At which order in the interaction does each density-matrix bound fail? Uracil (C₄H₄N₂O₂), (8e, 8o)

The model geometry is planar Cs, with these bond lengths in Å: C1–O1 1.21; C1–C2 1.45; C1–N2 1.40; C2–C3 1.34; C3–N1 1.36; C4–N1 1.38; C4–O2 1.20; C4–N2 1.37; C2–H1 1.08; C3–H2 1.08; N1–H3 1.01; N2–H4 1.01. Angles: N2–C1–C2 113°, O1–C1–C2 126°, C3–C2–C1 120°, C4–N2–C1 128°, O2–C4–N2 124°, H1–C2–C1 118°, H4–N2–C1 116°, H2–C3–C2 122°, H3–N1–C3 121°. H is the Coulomb Hamiltonian of 8 electrons in the 8 active orbitals of a ¹A′ CASSCF/6-31G solution, with 25 inner orbitals (23 a′, 2 a″) kept full. The orbitals listed are the canonical Hartree–Fock orbitals of this H. This finite model is defined by its integrals in double precision, and its lower bounds say nothing about the continuum.

Orbitals (Cs labels; main atomic weights):
1 (a′): σ(C4–N2); N2 2p 46%, C4 2p 28%
2 (a″): π(C–O, C–C); O2 2p 27%, O1 2p 24%, C1 2p 18%
3 (a″): π(C–O); O2 2p 42%, O1 2p 31%
4 (a″): π(C2–C3); C2 2p 46%, C3 2p 31%
5 (a″): π*(C2–C3); C3 2p 46%, C2 2p 23%, C1 2p 11%
6 (a″): π*(C–O, C–C); C4 2p 30%, C1 2p 24%, O2 2p 15%
7 (a″): π*(C–O, C–C, C–N); C4 2p 24%, C1 2p 22%, C2 2p 11%
8 (a′): σ*(C4–N2); C4 2p 29%, N2 2p 27%, C4 2s 23%

The determinant Φ with occupations |22220000⟩ lies at −412.2731 hartree. E is H's lowest singlet eigenvalue, in millihartree (mEh) from there, and −E will be called the correlation energy. Now let F be Φ's Fock operator and H(λ) = F + λ(H − F), with integrals again in double precision. E(λ) is its lowest singlet eigenvalue minus ⟨Φ|H(λ)|Φ⟩. How do the lower bounds on E(λ)/λ² depend on λ?

Energy bounds are rounded outwards (lower ones down, upper ones up). The gaps and percentages that follow come from the printed numbers.

⟨H⟩ is linear in the one- and two-electron density matrices (the moments), so its minimum under conditions that every state obeys is a lower bound, here certified in interval arithmetic. The minimizing moments are called the optimum. With annihilators a, occupations n = a†a and their total N, ⟨B†B⟩ ≥ 0 for any linear combination B of monomials aa (D), a†a† (Q) or a†a (G). For aaa (T1) or a†aa (T2), the three-electron terms cancel in ⟨B†B + BB†⟩ ≥ 0. The moments are spin-invariant, and obey the sum rules ⟨X(N − 8)⟩ = ⟨XS_z⟩ = 0 for X = 1 or a†a.

The orbital energies are −902, −554, −489, −393, 158, 292, 441, 718 mEh. As λ → 0, E/λ² tends to the MP2 energy. In it, moving electrons i,j → a,b gives −c(x² + y² − xy)/Δ, with the repulsion integrals x = (i,a|j,b) and y = (i,b|j,a), the rise Δ in orbital energies, and c = 1, 2 or 4 orderings of the indices. The largest terms are:
1,1 → 8,8: (1,8|1,8) = 180, so −180²/3240 = −10.0
2,3 → 6,7: (2,6|3,7) = −66 and (2,7|3,6) = −60, so −4×(66² + 60² − 66×60)/1776 = −9.0
4,4 → 5,5: (4,5|4,5) = 95, so −95²/1102 = −8.2
3,3 → 6,6: (3,6|3,6) = 83, so −83²/1562 = −4.4
2,2 → 6,6: (2,6|2,6) = 71, so −71²/1692 = −3.0
2,3 → 5,6: (2,5|3,6) = 30 and (2,6|3,5) = 32, so −4×(30² + 32² − 30×32)/1493 = −2.6
3,3 → 7,7: (3,7|3,7) = 65, so −65²/1860 = −2.3
From unrounded integrals, all terms add up to −61.06 (uncertified).

Bounds on E/λ², from above by the numerically exact full-CI state Ψ, with each gap as a share of that correlation energy. Pauli caps each spin orbital at one electron, and – was not solved. At λ = 2, the lowest state is no longer one that resembles Φ.
λ | weight of Φ | upper | D+Pauli | DQ | DG | DQG | DQG+T1 | DQG+T1+T2
1/32 | 0.99996 | −61.817 | −82480 (133326%) | −181.3 (193%) | −64.24 (3.9%) | −63.85 (3.3%) | −62.232 (0.67%) | –
1/16 | 0.99985 | −62.596 | −41304 (65885%) | −180.5 (188%) | −65.05 (3.9%) | −64.65 (3.3%) | −63.005 (0.65%) | –
1/8 | 0.9994 | −64.2149 | −20714 (32157%) | −179.2 (179%) | −66.73 (3.9%) | −66.33 (3.3%) | −64.616 (0.62%) | −64.2152 (0.00047%)
1/4 | 0.9971 | −67.7262 | −10417 (15281%) | −177.4 (162%) | −70.40 (3.9%) | −69.97 (3.3%) | −68.123 (0.59%) | −67.7271 (0.0013%)
1/2 | 0.9853 | −76.0796 | −5274 (6832%) | −177.5 (133%) | −79.25 (4.2%) | −78.66 (3.4%) | −76.520 (0.58%) | −76.0849 (0.0070%)
1 | 0.896 | −100.9662 | −2755 (2629%) | −555 (450%) | −106.25 (5.2%) | −104.76 (3.8%) | −101.738 (0.76%) | −101.0123 (0.046%)
2 | 0.002 | −220.434 | −1690 (667%) | −1264 (473%) | −234.21 (6.2%) | −228.25 (3.5%) | −222.356 (0.87%) | −221.143 (0.32%)
−1/2 | 0.9936 | −51.1007 | −7576 (14726%) | −273 (434%) | −53.35 (4.4%) | −52.933 (3.6%) | −51.636 (1.0%) | −51.1043 (0.0070%)
−1 | 0.981 | −44.0194 | −4115 (9248%) | −1731 (3832%) | −46.41 (5.4%) | −45.944 (4.4%) | −44.789 (1.7%) | −44.0355 (0.037%)
seconds at λ = 1 | – | – | 0.2 | 0.2 | 0.3 | 0.4 | 0.7 | 5.6

If a gap in E goes as λᵖ, then doubling λ multiplies the gap in E/λ² by 2ᵖ⁻².
conditions | λ | p
D+Pauli | 1/32 to 1/16 | 2 + log₂(41241.404/82418.183) = 1.0
DQ | 1/32 to 1/16 | 2 + log₂(117.904/119.483) = 2.0
DG | 1/32 to 1/16 | 2 + log₂(2.454/2.423) = 2.0
DQG | 1/32 to 1/16 | 2 + log₂(2.054/2.033) = 2.0
DQG+T1 | 1/32 to 1/16 | 2 + log₂(0.409/0.415) = 2.0
DQG+T1+T2 | 1/2 to 1 | 2 + log₂(0.0461/0.0053) = 5.1
To judge by these couplings: D+Pauli fails already at first order; DQ, DG, DQG and DQG+T1 get the second-order (MP2) term wrong; DQG+T1+T2 has an error that falls much faster than λ².

An eigenvalue is the least value of a condition's mean square over B with coefficients of norm 1. These are uncertified, like the moments below (– if above −10⁻⁵).
λ | 1/8 | 1/4 | 1/2 | 1 | 2 | −1/2 | −1
G at the DQ optimum | −0.0068 | −0.026 | −0.093 | −3.0 | −3.0 | −0.13 | −3.0
T1 at the DQG optimum | −0.00004 | −0.00017 | −0.00077 | −0.0056 | −0.15 | −0.0010 | −0.0039
T2 at the DQG optimum | −0.00007 | −0.00032 | −0.0013 | −0.0084 | −0.20 | −0.0024 | −0.0086

At λ = 1/4, the DQ optimum violates G, for example on orbital 8 [σ*(C4–N2)]. For B = a†₈↑a₈↓, B†B = (1−n₈↑)n₈↓ = n₈↓ − n₈↑n₈↓ has the rounded mean 0.0000 in Ψ, but −0.0020 in that optimum.

At λ = 1/4, the DQG optimum violates T1, for example on orbitals 1 [σ(C4–N2)], 2 [π(C–O, C–C)] and 8 [σ*(C4–N2)]. Take B₁ = a₈↑a₂↓a₂↑ and B₂ = a₈↑a₁↓a₁↑ (braces are anticommutators).
rounded mean of | Ψ | DQG
{B₁†, B₁} = n₂↑n₂↓n₈↑ + (1−n₂↑)(1−n₂↓)(1−n₈↑) = 1 − n₂↑ − n₂↓ − n₈↑ + n₂↑n₂↓ + n₂↑n₈↑ + n₂↓n₈↑ | 0.000499 | 0.000368
{B₂†, B₂} = n₁↑n₁↓n₈↑ + (1−n₁↑)(1−n₁↓)(1−n₈↑) | 0.000003 | 0.000000
{B₁†, B₂} = [n₈↑ + (1−n₈↑)]a†₂↑a†₂↓a₁↓a₁↑ = a†₂↑a†₂↓a₁↓a₁↑ | 0.000029 | 0.000102
In the last column B₂ has a mean square of about zero, which by Cauchy–Schwarz leaves no room for such a cross term. For B = B₁ − 3B₂, ⟨B†B + BB†⟩ = 0.000368 + 9×0.000000 − 6×0.000102 = −0.000244, against 0.000352 in Ψ.

At λ = 1/4, the DQG optimum violates T2, for example on orbitals 1 [σ(C4–N2)], 2 [π(C–O, C–C)], 7 [π*(C–O, C–C, C–N)] and 8 [σ*(C4–N2)]. Take B₁ = a†₇↑a₈↑a₁↑ and B₂ = a†₁↓a₂↓a₁↑.
rounded mean of | Ψ | DQG
{B₁†, B₁} = n₁↑(1−n₇↑)n₈↑ + (1−n₁↑)n₇↑(1−n₈↑) = n₇↑ − n₁↑n₇↑ + n₁↑n₈↑ − n₇↑n₈↑ | 0.00000 | 0.00000
{B₂†, B₂} = n₁↑(1−n₁↓)n₂↓ + (1−n₁↑)n₁↓(1−n₂↓) | 0.00002 | 0.00000
{B₁†, B₂} = [n₁↑ + (1−n₁↑)]a†₁↓a†₈↑a₇↑a₂↓ = a†₁↓a†₈↑a₇↑a₂↓ | 0.00000 | 0.00004
In the last column B₁ has a mean square of about zero, which by Cauchy–Schwarz leaves no room for such a cross term. For B = B₁ − B₂, ⟨B†B + BB†⟩ = 0.00000 + 0.00000 − 2×0.00004 = −0.00008, against 0.00002 in Ψ.

At λ = 2, the DQ optimum violates G, for example on orbitals 1 [σ(C4–N2)] and 5 [π*(C2–C3)]. For B = a†₁↑a₅↓, B†B = (1−n₁↑)n₅↓ = n₅↓ − n₁↑n₅↓ has the mean 0.048 in Ψ, but −0.645 in that optimum.

At λ = −1, the DG optimum violates Q, for example on orbitals 1 [σ(C4–N2)], 3 [π(C–O)], 5 [π*(C2–C3)] and 8 [σ*(C4–N2)]. Take B₁ = a†₈↑a†₈↓, B₂ = a†₃↑a†₅↓ and B₃ = a†₁↑a†₁↓.
rounded mean of | Ψ | DG
B₁†B₁ = (1−n₈↑)(1−n₈↓) = 1 − n₈↑ − n₈↓ + n₈↑n₈↓ | 0.9978 | 0.9973
B₂†B₂ = (1−n₃↑)(1−n₅↓) = 1 − n₃↑ − n₅↓ + n₃↑n₅↓ | 0.0047 | 0.0026
B₃†B₃ = (1−n₁↑)(1−n₁↓) = 1 − n₁↑ − n₁↓ + n₁↑n₁↓ | 0.0018 | 0.0018
B₁†B₂ = a₈↓a₈↑a†₃↑a†₅↓ = a†₃↑a†₅↓a₈↓a₈↑ | 0.0000 | 0.0001
B₁†B₃ = a₈↓a₈↑a†₁↑a†₁↓ = a†₁↑a†₁↓a₈↓a₈↑ | 0.0424 | 0.0435
B₂†B₃ = a₅↓a₃↑a†₁↑a†₁↓ = a†₁↑a†₁↓a₅↓a₃↑ | 0.0000 | 0.0016
For B = B₁ + 7B₂ − 16B₃, the last column gives ⟨B†B⟩ = 0.9973 + 49×0.0026 + 256×0.0018 + 14×0.0001 − 32×0.0435 − 224×0.0016 = −0.1635, against 0.3321 in Ψ.

The DQ gap is 86 times the DG gap with repulsion (λ = 1), and 706 times it with attraction (λ = −1).